# A lower bound from local energies: 4 electrons in 4 orbitals of the molecule C=C1OB1F

The molecule C₂H₂BFO (SMILES C=C1OB1F, with its heavy atoms numbered from the left). Bond lengths in Å: B–F 1.30. We keep 4 electrons in 4 atom-centred combinations of RHF/6-31G orbitals, and freeze the other 32. They are 1 = sp(B→F), 2 = sp(F→B), 3 = p(F), 4 = p(B). Only the Coulomb integrals (pp|qq) and the larger exchange integrals (pq|pq) are kept, and the mean field of the others is included in h.

H = Σ h_pq E_pq + ½ Σ (pq|rs) (E_pq E_rs − δ_qr E_ps), where E_pq = a†_p↑ a_q↑ + a†_p↓ a_q↓. It is defined by these rounded integrals, in units of 5 millihartree, with h_pq = h_qp and (pq|rs) = (qp|rs) = (rs|pq). Any others are zero.
h11 = −363, h22 = −753, h33 = −616, h44 = −258, h12 = −118, h34 = −28
(11|11) = 114, (11|22) = 108, (11|33) = 90, (11|44) = 93, (22|22) = 242, (22|33) = 182, (22|44) = 76, (33|33) = 186, (33|44) = 67, (44|44) = 97
(14|14) = 12, (23|23) = 23

Proved bounds are rounded outwards, and the gaps between them come from the printed numbers. Means, estimates and other approximate numbers below are rounded one at a time, so a list of them can miss its exact total in the last digit, and one that shows as zero may just be small. The bounds and gains that are used to compare choices come from unrounded coefficients, so a proof with rounded ones can differ from them. Choices that are combined are tuned again together, so their gains do not simply add.

The aim is to bound the lowest energy E with two up and two down electrons from below, using only a guess at the sizes of the ground state's amplitudes.

## A trial state

For an upper bound use a Gutzwiller state ψ. Start from the determinant with these molecular orbitals, given as unnormalized combinations of orbitals 1 to 4:
two electrons in each of (11, 20, 0, 0) and (0, 0, 5, 1)
Expand it in occupations of the original orbitals, and multiply each term by g_p for every doubly occupied p, with g = (0.9, 0.9, 0.8, 0.75).
Let z1 be the number of electrons in orbital 1 minus one, m1 its up electrons minus its down electrons, and so on. Summing exactly over the determinants of ψ gives, after rounding,
⟨z⟩ ≈ (−0.49, 0.49, 0.89, −0.89)
⟨z²⟩ ≈ (0.59, 0.59, 0.89, 0.89)
The off-diagonal elements of h contribute −230.149 to its energy and the rest of H −1561.866, both rounded up, so E ≤ −1792.01.

## One square for each pair of determinants

Choose any positive number u_I for each determinant I. If H connects I and J by the element t, take the vector v = u_J |I⟩ ± u_I |J⟩, with the sign of t. The nonnegative operator |t| v v†/(u_I u_J) has that same element, and has |t| u_J/u_I and |t| u_I/u_J on its diagonal. Subtracting one of these for every such pair leaves a diagonal operator, with the values
e_I = H_II − Σ_J |H_IJ| u_J/u_I, summed over J ≠ I.
So E is at least the lowest of these local energies, which is Barta's inequality. The off-diagonal elements of H are the h_pq, for an electron that moves between p and q, and the exchange integrals (pq|pq), for two opposite spins that change places or a pair that moves. Measure the local energies from −1628, the lowest H_II, and write a determinant by what each orbital holds.

Taking every u = 1 gives Gershgorin's bound.

The lowest local energies are those of these determinants, and of any with the same sum:
|0220⟩: 0 − 2·118 − 2·28 = −292
|02↑↓⟩: 50 − 2·118 − 2·28 = −242
|↑↓20⟩: 95 − 2·118 − 2·28 = −197
So E ≥ −1628 − 292 = −1920. The mean local energy, weighted by u², is about 89.19.
That mean is the energy of u itself when the signs are ignored, so no choice of u can give a bound above it.

## Improving the guess

Raising u for a determinant raises its own local energy and lowers its neighbours'. So u should grow where the local energy is lowest. Take u to be a product of factors g^f, like a Jastrow factor, where each f is a simple function of the occupations. These are the families to try:
- each orbital's charge: z1, z2, z3, z4
- Gutzwiller factors: z1², z2², z3², z4²
- spins across the strong hops: m1 m2
- charges across the strong hops: z1 z2
- both ends of a strong hop charged: z1² z2²
- other pairs of charges: z1 z3, z1 z4, z2 z3, z2 z4
- other coupled spins: m1 m4, m2 m3, m3 m4
A family is promising if it accounts for much of the variation in the local energy. So each round shows the share of its variance, weighted by u², that a least-squares fit gains from the family. But the bound depends only on the lowest local energies, so a family helps only if it tells those determinants from their neighbours. The last column is the lowest local energy with that family added, when all the g are tuned to make it highest (computed, not proved). We take the best by that column, for up to four rounds. After each choice we tune the g with a preference for values near 1, round them, and then adjust them in steps of 0.01 to raise the bound. That preference, as well as the rounding, can leave the bound below the value in the table.

## Round 1

| family | share of the variance | lowest local energy |
| --- | --- | --- |
| each orbital's charge | 81% | −184.5 |
| Gutzwiller factors | 2% | −229.6 |
| spins across the strong hops | 9% | −249.2 |
| charges across the strong hops | 3% | −249.2 |
| both ends of a strong hop charged | 0% | −249.2 |
| other pairs of charges | 12% | −242.9 |
| other coupled spins | 9% | −272.3 |

Take each orbital's charge. Tuning, rounding and adjusting the g gives
u = 0.82^(z1) · 1.22^(z2) · 1.5^(z3) · 0.66^(z4)

The lowest local energies are those of these determinants, and of any with the same sum, where the ratios are shown rounded:
|0220⟩: 0 − 236·0.6721 − 56·0.4400 ≈ −183.26
|02↑↓⟩: 50 − 236·0.67213 − 28·2.27273 − 28·0.44000 ≈ −184.58
|↑↓20⟩: 95 − 118·1.4878 − 118·0.6721 − 56·0.4400 ≈ −184.51
So E ≥ −1628 − 184.58 = −1812.58. The mean local energy, weighted by u², is about −55.87.

## Round 2

| family | share of the variance | lowest local energy |
| --- | --- | --- |
| Gutzwiller factors | 4% | −174.2 |
| spins across the strong hops | 20% | −175.9 |
| charges across the strong hops | 5% | −176.2 |
| both ends of a strong hop charged | 0% | −175.9 |
| other pairs of charges | 26% | −175.3 |
| other coupled spins | 21% | −183.1 |

Take Gutzwiller factors. Tuning, rounding and adjusting the g gives
u = 0.74^(z1) · 1.29^(z2) · 1.77^(z3) · 0.59^(z4) · 0.95^(z1²) · 0.95^(z2²) · 0.9^(z3²) · 0.89^(z4²)

The lowest local energies are those of these determinants, and of any with the same sum, where the ratios are shown rounded:
|0220⟩: 0 − 236·0.63562 − 56·0.41615 ≈ −173.31
|02↑↓⟩: 50 − 236·0.63562 − 28·2.40300 − 28·0.26700 ≈ −174.77
|↑↓20⟩: 95 − 118·1.57328 − 118·0.51771 − 56·0.41615 ≈ −175.04
So E ≥ −1628 − 175.05 = −1803.05. The mean local energy, weighted by u², is about −74.32.

## Round 3

| family | share of the variance | lowest local energy |
| --- | --- | --- |
| spins across the strong hops | 32% | −174.2 |
| charges across the strong hops | 24% | −172.8 |
| both ends of a strong hop charged | 17% | −174.2 |
| other pairs of charges | 32% | −165.9 |
| other coupled spins | 32% | −174.2 |

Take other pairs of charges. Tuning, rounding and adjusting the g gives
u = 0.67^(z1) · 1.41^(z2) · 2.28^(z3) · 0.47^(z4) · 0.96^(z1²) · 0.95^(z2²) · 0.88^(z3²) · 0.88^(z4²) · 1.36^(z1 z3) · 1.23^(z1 z4) · 1.23^(z2 z3) · 1.36^(z2 z4)

The lowest local energies are those of these determinants, and of any with the same sum, where the ratios are shown rounded:
|0220⟩: 0 − 236·0.6370 − 56·0.3254 ≈ −168.55
|↑↓↓↑⟩: 219 − 118·1.91928 − 28·3.75666 − 118·0.43336 − 28·0.15964 ≈ −168.27
|↑↓↑↓⟩: 254 − 118·1.91928 − 28·3.75666 − 118·0.43336 − 35·1.00000 − 28·0.15964 ≈ −168.27
So E ≥ −1628 − 168.56 = −1796.56. The mean local energy, weighted by u², is about −118.71.

## Round 4

| family | share of the variance | lowest local energy |
| --- | --- | --- |
| spins across the strong hops | 25% | −165.9 |
| charges across the strong hops | 0% | −165.9 |
| both ends of a strong hop charged | 1% | −165.9 |
| other coupled spins | 25% | −165.5 |

None of these beats the previous table's best by more than 2 millihartree, so stop.

## Where the slack is

The bound is about 4.55 below the upper bound. In ψ the squares account for 2.02 of that, and local energies above the lowest for 2.52. Rounding accounts for the remaining 0.01. A perfect u would give about −1793.04 (computed, not proved), which is the lowest energy if every off-diagonal element of H is made negative. That is E itself, to these digits, so the fermions' signs cost nothing here.

## Result

So −1796.56 ≤ E ≤ −1792.01 is proved for this Hamiltonian. The window is 4.55 wide (about 23 millihartree). Diagonalizing in floating point gives E ≈ −1793.04, which isn't part of the proof.

# The same method for 5 electrons in 4 orbitals of HS···H···SH with H1 1.33 Å from S2 and 2.62 Å from S4

The reacting complex HS···H···SH, with H1 1.33 Å from S2 and 2.62 Å from S4, in a straight line. It lies in the xy plane. We keep 5 electrons in 4 atom-centred combinations of ROHF/def2-SVP orbitals of the doublet, and freeze the other 30. They are 1 = s(H1), 2 = sp(S2→H1), 3 = pz(S4), 4 = p(S4). Only the Coulomb integrals (pp|qq) and the larger exchange integrals (pq|pq) are kept, and the mean field of the others is included in h. Off-diagonal elements of h that are smaller than 30 millihartree are dropped.

H = Σ h_pq E_pq + ½ Σ (pq|rs) (E_pq E_rs − δ_qr E_ps), where E_pq = a†_p↑ a_q↑ + a†_p↓ a_q↓. It is defined by these rounded integrals, in units of 10 millihartree, with h_pq = h_qp and (pq|rs) = (qp|rs) = (rs|pq). Any others are zero.
h11 = −158, h22 = −136, h33 = −161, h44 = −165, h12 = −33, h14 = 6
(11|11) = 80, (11|22) = 44, (11|33) = 20, (11|44) = 22, (22|22) = 60, (22|33) = 14, (22|44) = 15, (33|33) = 47, (33|44) = 42, (44|44) = 48
(34|34) = 3

The aim is to bound the lowest energy E with three up and two down electrons from below, using only a guess at the sizes of the ground state's amplitudes.

## A trial state

For an upper bound use a Gutzwiller state ψ. Start from the determinant with these molecular orbitals, given as unnormalized combinations of orbitals 1 to 4:
two electrons in each of (9, 10, 0, −1) and (0, 0, 1, 0)
one up electron in (0, 1, 0, 10)
Expand it in occupations of the original orbitals, and multiply each term by g_p for every doubly occupied p, with g = (0.9, 0.8, 1, 0.7).
Summing exactly over the determinants of ψ gives, after rounding,
⟨z⟩ ≈ (−0.04, 0.04, 1.00, 0.00)
⟨z²⟩ ≈ (0.42, 0.42, 1.00, 0.01)
The off-diagonal elements of h contribute −65.834 to its energy and the rest of H −493.176, both rounded up, so E ≤ −559.01.

## One square for each pair of determinants

The off-diagonal elements of H are the h_pq, for an electron that moves between p and q, and the exchange integrals (pq|pq), for two opposite spins that change places or a pair that moves. Measure the local energies from −504, the lowest H_II, and write a determinant by what each orbital holds.

Taking every u = 1 gives Gershgorin's bound.

The lowest local energies are those of these determinants, and of any with the same sum:
|↓↑2↑⟩: 0 − 2·33 − 2·6 = −78
|↑↓↑2⟩: 0 − 2·33 − 6 = −72
|↑↓2↑⟩: 0 − 2·33 = −66
So E ≥ −504 − 78 = −582. The mean local energy, weighted by u², is about −8.96.

## Improving the guess

Take u to be a product of factors g^f, like a Jastrow factor, where each f is a simple function of the occupations. These are the families to try:
- each orbital's charge: z1, z2, z3, z4
- Gutzwiller factors: z1², z2², z3², z4²
- each orbital's spin: m1, m2, m3, m4
- spins across the strong hops: m1 m2
- charges across the strong hops: z1 z2
- both ends of a strong hop charged: z1² z2²
- other pairs of charges: z1 z3, z1 z4, z2 z4, z3 z4
- other coupled spins: m1 m4, m3 m4
The last column is the lowest local energy with that family added, when all the g are tuned to make it highest (computed, not proved).

## Round 1

| family | share of the variance | lowest local energy |
| --- | --- | --- |
| each orbital's charge | 54% | −78.0 |
| Gutzwiller factors | 20% | −69.5 |
| each orbital's spin | 1% | −74.5 |
| spins across the strong hops | 17% | −68.8 |
| charges across the strong hops | 50% | −70.3 |
| both ends of a strong hop charged | 6% | −70.3 |
| other pairs of charges | 30% | −72.0 |
| other coupled spins | 0% | −72.0 |

Take spins across the strong hops. Tuning, rounding and adjusting the g gives
u = 0.88^(m1 m2)

The lowest local energies are those of these determinants, and of any with the same sum, where the ratios are shown rounded:
|↓↑2↑⟩: 0 − 78·0.88 ≈ −68.64
|↑↓↑2⟩: 0 − 72·0.88 ≈ −63.36
|02↑2⟩: 18 − 66·1.13636 − 12·1.00000 ≈ −69.00
So E ≥ −504 − 69 = −573. The mean local energy, weighted by u², is about −11.70.

## Round 2

| family | share of the variance | lowest local energy |
| --- | --- | --- |
| each orbital's charge | 47% | −64.3 |
| Gutzwiller factors | 7% | −63.8 |
| each orbital's spin | 1% | −67.3 |
| charges across the strong hops | 58% | −60.2 |
| both ends of a strong hop charged | 2% | −60.2 |
| other pairs of charges | 26% | −60.1 |
| other coupled spins | 1% | −66.5 |

Take other pairs of charges. Tuning, rounding and adjusting the g gives
u = 0.83^(m1 m2) · 0.96^(z1 z3) · 1.78^(z1 z4) · 2.08^(z2 z4) · 0.98^(z3 z4)

The lowest local energies are those of these determinants, and of any with the same sum, where the ratios are shown rounded:
|↑↓↑2⟩: 0 − 33·0.9699 − 33·0.7103 − 6·0.8300 ≈ −60.43
|↓↑2↑⟩: 0 − 33·0.86 − 33·0.80 − 6·0.48 − 6·0.46 ≈ −60.42
|02↑2⟩: 18 − 66·1.031 − 12·0.856 ≈ −60.32
So E ≥ −504 − 60.43 = −564.43. The mean local energy, weighted by u², is about −12.33.

## Round 3

| family | share of the variance | lowest local energy |
| --- | --- | --- |
| each orbital's charge | 47% | −57.9 |
| Gutzwiller factors | 8% | −56.5 |
| each orbital's spin | 2% | −60.1 |
| charges across the strong hops | 41% | −55.7 |
| both ends of a strong hop charged | 1% | −55.7 |
| other coupled spins | 1% | −60.0 |

Take charges across the strong hops. Tuning, rounding and adjusting the g gives
u = 0.18^(m1 m2) · 0.93^(z1 z3) · 1.71^(z1 z4) · 1.91^(z2 z4) · 0.97^(z3 z4) · 0.22^(z1 z2)

The lowest local energies are those of these determinants, and of any with the same sum, where the ratios are shown rounded:
|02↑2⟩: 18 − 66·1.0942 − 12·0.1970 ≈ −56.58
|022↑⟩: 19 − 66·1.1367 − 6·0.1104 ≈ −56.68
|↑220⟩: 43 − 6·9.055 − 33·1.039 − 3·3.648 ≈ −56.56
So E ≥ −504 − 56.69 = −560.69. The mean local energy, weighted by u², is about −51.93.

## Round 4

| family | share of the variance | lowest local energy |
| --- | --- | --- |
| each orbital's charge | 1% | −55.6 |
| Gutzwiller factors | 2% | −55.6 |
| each orbital's spin | 1% | −55.5 |
| both ends of a strong hop charged | 0% | −55.7 |
| other coupled spins | 1% | −55.6 |

Take each orbital's spin. Tuning, rounding and adjusting the g gives
u = 0.18^(m1 m2) · 0.92^(z1 z3) · 1.56^(z1 z4) · 1.75^(z2 z4) · 0.98^(z3 z4) · 0.22^(z1 z2) · 0.98^(m1) · 0.98^(m2) · 1.05^(m4)

The lowest local energies are those of these determinants, and of any with the same sum, where the ratios are shown rounded:
|02↑2⟩: 18 − 66·1.0895 − 6·0.2101 − 6·0.1830 ≈ −56.27
|022↑⟩: 19 − 66·1.1244 − 6·0.1101 ≈ −55.87
|20↑2⟩: 34 − 66·1.3711 ≈ −56.49
So E ≥ −504 − 56.5 = −560.5. The mean local energy, weighted by u², is about −52.49.

## Where the slack is

The bound is about 1.49 below the upper bound. In ψ the squares account for 0.15 of that, and local energies above the lowest for 1.33. Rounding accounts for the remaining 0.01. A perfect u would give about −559.20 (computed, not proved), which is the lowest energy if every off-diagonal element of H is made negative. That is E itself, to these digits, so the fermions' signs cost nothing here.

## Result

So −560.50 ≤ E ≤ −559.01 is proved for this Hamiltonian. The window is 1.49 wide (about 15 millihartree). Diagonalizing in floating point gives E ≈ −559.20, which isn't part of the proof.

# The same method for 5 electrons in 4 orbitals of HS···H···SH with H1 1.44 Å from S2 and 1.72 Å from S4

The reacting complex HS···H···SH, with H1 1.44 Å from S2 and 1.72 Å from S4, in a straight line. It lies in the xy plane. We keep 5 electrons in 4 atom-centred combinations of ROHF/def2-SVP orbitals of the doublet, and freeze the other 30. They are 1 = s(H1), 2 = sp(S2→H1), 3 = pz(S4), 4 = p(S4). Only the Coulomb integrals (pp|qq) and the larger exchange integrals (pq|pq) are kept, and the mean field of the others is included in h. Off-diagonal elements of h that are smaller than 30 millihartree are dropped.

H = Σ h_pq E_pq + ½ Σ (pq|rs) (E_pq E_rs − δ_qr E_ps), where E_pq = a†_p↑ a_q↑ + a†_p↓ a_q↓. It is defined by these rounded integrals, in units of 10 millihartree, with h_pq = h_qp and (pq|rs) = (qp|rs) = (rs|pq). Any others are zero.
h11 = −182, h22 = −142, h33 = −175, h44 = −180, h12 = −30, h14 = 20
(11|11) = 84, (11|22) = 41, (11|33) = 28, (11|44) = 33, (22|22) = 56, (22|33) = 18, (22|44) = 20, (33|33) = 47, (33|44) = 43, (44|44) = 50
(34|34) = 3

The aim is to bound the lowest energy E with three up and two down electrons from below, using only a guess at the sizes of the ground state's amplitudes.

## A trial state

For an upper bound use a Gutzwiller state ψ. Start from the determinant with these molecular orbitals, given as unnormalized combinations of orbitals 1 to 4:
two electrons in each of (19, 20, 0, −14) and (0, 0, 1, 0)
one up electron in (1, 13, 0, 20)
Expand it in occupations of the original orbitals, and multiply each term by g_p for every doubly occupied p, with g = (0.9, 0.7, 1, 0.6).
Summing exactly over the determinants of ψ gives, after rounding,
⟨z⟩ ≈ (−0.08, 0.05, 1.00, 0.03)
⟨z²⟩ ≈ (0.41, 0.36, 1.00, 0.16)
The off-diagonal elements of h contribute −69.747 to its energy and the rest of H −524.258, both rounded up, so E ≤ −594.00.

## One square for each pair of determinants

The off-diagonal elements of H are the h_pq, for an electron that moves between p and q, and the exchange integrals (pq|pq), for two opposite spins that change places or a pair that moves. Measure the local energies from −538, the lowest H_II, and write a determinant by what each orbital holds.

Taking every u = 1 gives Gershgorin's bound.

The lowest local energies are those of these determinants, and of any with the same sum:
|↓↑2↑⟩: 0 − 2·30 − 2·20 = −100
|↑↓↑2⟩: 5 − 2·30 − 20 = −75
|02↑2⟩: 24 − 2·30 − 2·20 = −76
So E ≥ −538 − 100 = −638. The mean local energy, weighted by u², is about −23.96.

## Improving the guess

Take u to be a product of factors g^f, like a Jastrow factor, where each f is a simple function of the occupations. These are the families to try:
- each orbital's charge: z1, z2, z3, z4
- Gutzwiller factors: z1², z2², z3², z4²
- each orbital's spin: m1, m2, m3, m4
- spins across the strong hops: m1 m2, m1 m4
- charges across the strong hops: z1 z2, z1 z4
- both ends of a strong hop charged: z1² z2², z1² z4²
- other pairs of charges: z1 z3, z2 z3, z2 z4, z3 z4
- other coupled spins: m3 m4
The last column is the lowest local energy with that family added, when all the g are tuned to make it highest (computed, not proved).

## Round 1

| family | share of the variance | lowest local energy |
| --- | --- | --- |
| each orbital's charge | 58% | −100.0 |
| Gutzwiller factors | 21% | −88.7 |
| each orbital's spin | 3% | −85.8 |
| spins across the strong hops | 25% | −83.4 |
| charges across the strong hops | 41% | −91.3 |
| both ends of a strong hop charged | 8% | −91.3 |
| other pairs of charges | 54% | −100.0 |
| other coupled spins | 1% | −100.0 |

Take spins across the strong hops. Tuning, rounding and adjusting the g gives
u = 1.07^(m1 m2) · 0.78^(m1 m4)

The lowest local energies are those of these determinants, and of any with the same sum, where the ratios are shown rounded:
|↓↑2↑⟩: 0 − 100·0.8346 ≈ −83.46
|↑↓2↑⟩: 0 − 60·1.3718 ≈ −82.31
|02↑2⟩: 24 − 60·0.9346 − 40·1.2821 ≈ −83.36
So E ≥ −538 − 83.46 = −621.46. The mean local energy, weighted by u², is about −24.60.

## Round 2

| family | share of the variance | lowest local energy |
| --- | --- | --- |
| each orbital's charge | 54% | −71.0 |
| Gutzwiller factors | 13% | −73.5 |
| each orbital's spin | 4% | −81.1 |
| charges across the strong hops | 47% | −64.0 |
| both ends of a strong hop charged | 4% | −64.9 |
| other pairs of charges | 52% | −63.0 |
| other coupled spins | 0% | −83.4 |

Take other pairs of charges. Tuning, rounding and adjusting the g gives
u = 0.81^(m1 m2) · 0.78^(m1 m4) · 0.97^(z1 z3) · 1.04^(z2 z3) · 1.44^(z2 z4) · 0.97^(z3 z4)

The lowest local energies are those of these determinants, and of any with the same sum, where the ratios are shown rounded:
|↓↑2↑⟩: 0 − 40·0.6318 − 30·0.6774 − 30·0.5893 ≈ −63.27
|↑↓↑2⟩: 5 − 30·1.166 − 30·0.563 − 20·0.810 ≈ −63.07
|022↑⟩: 22 − 30·1.4762 − 30·0.8981 − 20·0.6944 ≈ −63.12
So E ≥ −538 − 63.28 = −601.28. The mean local energy, weighted by u², is about −31.11.

## Round 3

| family | share of the variance | lowest local energy |
| --- | --- | --- |
| each orbital's charge | 27% | −61.0 |
| Gutzwiller factors | 14% | −59.8 |
| each orbital's spin | 1% | −62.9 |
| charges across the strong hops | 16% | −56.1 |
| both ends of a strong hop charged | 1% | −58.2 |
| other coupled spins | 1% | −63.0 |

Take charges across the strong hops. Tuning, rounding and adjusting the g gives
u = 0.53^(m1 m2) · 0.85^(m1 m4) · 1.34^(z1 z3) · 1.43^(z2 z3) · 1.54^(z2 z4) · 1.46^(z3 z4) · 0.66^(z1 z2) · 1.16^(z1 z4)

The lowest local energies are those of these determinants, and of any with the same sum, where the ratios are shown rounded:
|↑↓2↑⟩: 0 − 30·1.00819 − 30·0.88528 ≈ −56.80
|022↑⟩: 22 − 30·1.373 − 30·0.992 − 20·0.393 ≈ −56.81
|0↑22⟩: 25 − 20·2.363 − 30·0.706 − 20·0.664 ≈ −56.72
So E ≥ −538 − 56.81 = −594.81. The mean local energy, weighted by u², is about −47.34.

## Round 4

| family | share of the variance | lowest local energy |
| --- | --- | --- |
| each orbital's charge | 16% | −56.0 |
| Gutzwiller factors | 16% | −56.0 |
| each orbital's spin | 3% | −56.0 |
| both ends of a strong hop charged | 4% | −56.0 |
| other coupled spins | 3% | −56.1 |

None of these beats the previous table's best by more than 2 millihartree, so stop.

## Where the slack is

The bound is about 0.81 below the upper bound. In ψ the squares account for 0.23 of that, and local energies above the lowest for 0.58. A perfect u would give about −594.04 (computed, not proved), which is the lowest energy if every off-diagonal element of H is made negative. That is E itself, to these digits, so the fermions' signs cost nothing here.

## Result

So −594.81 ≤ E ≤ −594.00 is proved for this Hamiltonian. The window is 0.81 wide (about 8.1 millihartree). Diagonalizing in floating point gives E ≈ −594.04, which isn't part of the proof.